Bounds on the spin states of a ligand-bridged chain of ions of spin 1/2, 1 and 1/2

The cluster has six orbitals and eight electrons, with model parameters in eV:
- ions A and C: orbital d₁ at ε = 0; U = 5
- ligands L and M: orbital p at ε = −4; U = 4
- ion B: orbitals d₁ and d₂ at ε = −3.4; U = 5, J = 0.8
Each atom has Σ εᵢnᵢ + U Σ nᵢ↑nᵢ↓, plus Kanamori's (U − 5J/2)nᵢnⱼ − 2J Sᵢ·Sⱼ + J(c†ᵢ↑c†ᵢ↓cⱼ↓cⱼ↑ + h.c.) for each pair of its orbitals. The hopping −t Σσ (c†ᵢσ cⱼσ + h.c.) has t = 0.6 for A(d₁)–L(p), B(d₁)–L(p), B(d₁)–M(p) and C(d₁)–M(p).

E(S) is this finite model's lowest energy with total spin S, measured from −12.2 eV, the rounded minimum without hopping. Which spin is lowest, and how much of the Hilbert space does a proof need?

Bounds are rounded outwards (lower ones down, upper ones up, after a tiny safety margin that can shift even round values). Unless stated otherwise, differences and percentages come from the printed numbers.

Write n(s) for an atom with n electrons and spin s. The atomic multiplets used below are
- A and C: 0(0) at 0; 1(1/2) at 0; 2(0) at 5
- L and M: 0(0) at 0; 1(1/2) at −4; 2(0) at −4
- B: 1(1/2) at −3.4; 2(1) at −4.2; 2(0) at −2.6; 3(1/2) at 0.8

Sort the states of spin S into classes by the multiplet on each atom, merging classes that differ by a symmetry of the bond pattern. If a state's parts have lengths xₖ, then ⟨H⟩ ≥ Σ fₖxₖ² − 2Σ τₖₗxₖxₗ, where fₖ is class k's atomic energy and τₖₗ, for l < k, is the norm of the hopping between two classes. So this comparison matrix's lowest eigenvalue bounds E(S) from below. H also conserves the parity of the electron count in each of {A(d₁), L(p), B(d₁), M(p), C(d₁)} and B(d₂), so each parity sector can have its own matrix, and E(S) is at least the least of their bounds. Numerically a lowest state lies in (odd, odd) for S = 0, 1 and 2. There the matrix has 20 classes for S = 0, 20 classes for S = 1 and six classes for S = 2, of which the table lists the main ones.

class | A L B M C | f | τ to earlier rows, S = 0 | τ to earlier rows, S = 1 | τ to earlier rows, S = 2 | x² at the bound, S = 0 | true weight
1 | 1(1/2) 2(0) 2(1) 2(0) 1(1/2) | 0 | – | – | – | 0.931 | 0.944
2 | 1(1/2) 2(0) 2(0) 2(0) 1(1/2) | 1.6 | – | – | no such state | 0.007 | <10⁻⁵
3 | 1(1/2) 2(0) 3(1/2) 1(1/2) 1(1/2) | 5 | 0.849 to 1, 0.849 to 2 | 0.849 to 1, 0.849 to 2 | 0.849 to 1 | 0.032 | 0.027
4 | 1(1/2) 2(0) 3(1/2) 2(0) 0(0) | 5 | 0.849 to 3 | 0.849 to 3 | no such state | 0.0008 | 0.0005
5 | 2(0) 1(1/2) 2(1) 2(0) 1(1/2) | 5 | 0.849 to 1 | 0.849 to 1 | 0.849 to 1 | 0.027 | 0.027
6 | 2(0) 2(0) 2(1) 1(1/2) 1(1/2) | 5 | – | – | – | 0.00003 | 0.00002
7 | 2(0) 2(0) 1(1/2) 2(0) 1(1/2) | 5.8 | 0.735 to 5, 0.735 to 6 | 0.735 to 5, 0.735 to 6 | no such state | 0.0005 | 0.0004
8 | 2(0) 1(1/2) 2(0) 2(0) 1(1/2) | 6.6 | 0.849 to 2, 0.424 to 7 | 0.849 to 2, 0.424 to 7 | no such state | 0.0002 | <10⁻⁵
9 | 2(0) 2(0) 2(0) 1(1/2) 1(1/2) | 6.6 | 0.424 to 7 | 0.424 to 7 | no such state | 0.00001 | <10⁻⁵
10 | 2(0) 1(1/2) 2(1) 1(1/2) 2(0) | 10 | 0.849 to 5 | 0.849 to 5 | 0.849 to 5 | 0.0002 | 0.0002
11 | 2(0) 1(1/2) 3(1/2) 1(1/2) 1(1/2) | 10 | 0.600 to 3, 0.600 to 5, 0.600 to 6, 0.600 to 8, 0.600 to 9 | 0.600 to 3, 0.600 to 5, 0.600 to 6, 0.600 to 8, 0.600 to 9 | 0.600 to 3, 0.600 to 5, 0.600 to 6 | 0.0005 | 0.0004
12 | 2(0) 1(1/2) 3(1/2) 2(0) 0(0) | 10 | 0.600 to 4, 0.849 to 11 | 0.600 to 4, 0.849 to 11 | no such state | 0.00001 | <10⁻⁵
13 | 2(0) 2(0) 1(1/2) 1(1/2) 2(0) | 10.8 | 0.600 to 7, 1.04 to 10 | 0.600 to 7, 0.849 to 10 | no such state | <10⁻⁵ | <10⁻⁵
14 | 2(0) 0(0) 3(1/2) 2(0) 1(1/2) | 14 | 0.849 to 3, 0.735 to 5, 0.424 to 8 | 0.849 to 3, 0.735 to 5, 0.424 to 8 | no such state | 0.0004 | 0.0003
the rest | … | … | … | … | … | <0.0001 | <0.0001

With their entries unrounded, the whole matrices' lowest eigenvalues are at least −0.3021, −0.3021 and −0.2784. Next, keep all states below a cut in f. Alone they give an upper bound. Keeping their coupling to the rest, whose own block is replaced by floors from its comparison matrix, gives a lower bound. For S = 0 the cuts keep 1, 3, 24, 42 and 86 of 105 states. The last row is a verified diagonalization, and the others took 0.5 s in all.

method | E(0) | E(1) | E(2)
classes by charge alone | ≥ −0.4310 | ≥ −0.4309 | ≥ −0.2799
classes by multiplet | ≥ −0.3133 | ≥ −0.3132 | ≥ −0.2799
classes by multiplet and parity | ≥ −0.3021 | ≥ −0.3021 | ≥ −0.2784
cut at 1 eV | [−0.303, 0.001] | [−0.303, 0.001] | [−0.279, 0.001]
cut at 3 eV | [−0.303, 0.001] | [−0.302, 0.001] | [−0.279, 0.001]
cut at 6 eV | [−0.2985, −0.2779] | [−0.2913, −0.2763] | [−0.2784, −0.2730]
cut at 10 eV | [−0.2906, −0.2779] | [−0.2867, −0.2763] | [−0.2784, −0.2730]
cut at 16 eV | [−0.2879, −0.2877] | [−0.2847, −0.2846] | [−0.2784, −0.2783]
all states | [−0.28781, −0.28780] | [−0.28470, −0.28469] | [−0.27839, −0.27838]

For S = 0 the multiplet bound in the sector shown misses the last row's upper end by 0.0143 eV, or 5.0% of |E(0)|, which measures the gain from hopping. Making the true state's couplings between classes all negative accounts for <0.1% of the unrounded slack; that part is interference around loops of classes. The ground state is a singlet, and the triplet is 3.10 to 3.12 meV higher. Given its upper bound, the rows down to the cut at 10 eV already exclude the other spins shown.

With every hopping scaled, the bound by multiplet and parity and a numerical eigenvector give these brackets.

factor | E(0) | E(1) | E(2) | width/|E(0)|
0.25 | [−0.01806, −0.01799] | [−0.01806, −0.01798] | [−0.01796, −0.01795] | 0.39%
0.5 | [−0.07291, −0.07199] | [−0.0730, −0.0717] | [−0.07137, −0.07136] | 1.3%
1.5 | [−0.713, −0.646] | [−0.713, −0.632] | [−0.60326, −0.60325] | 10%
2 | [−1.323, −1.145] | [−1.323, −1.108] | [−1.02424, −1.02423] | 16%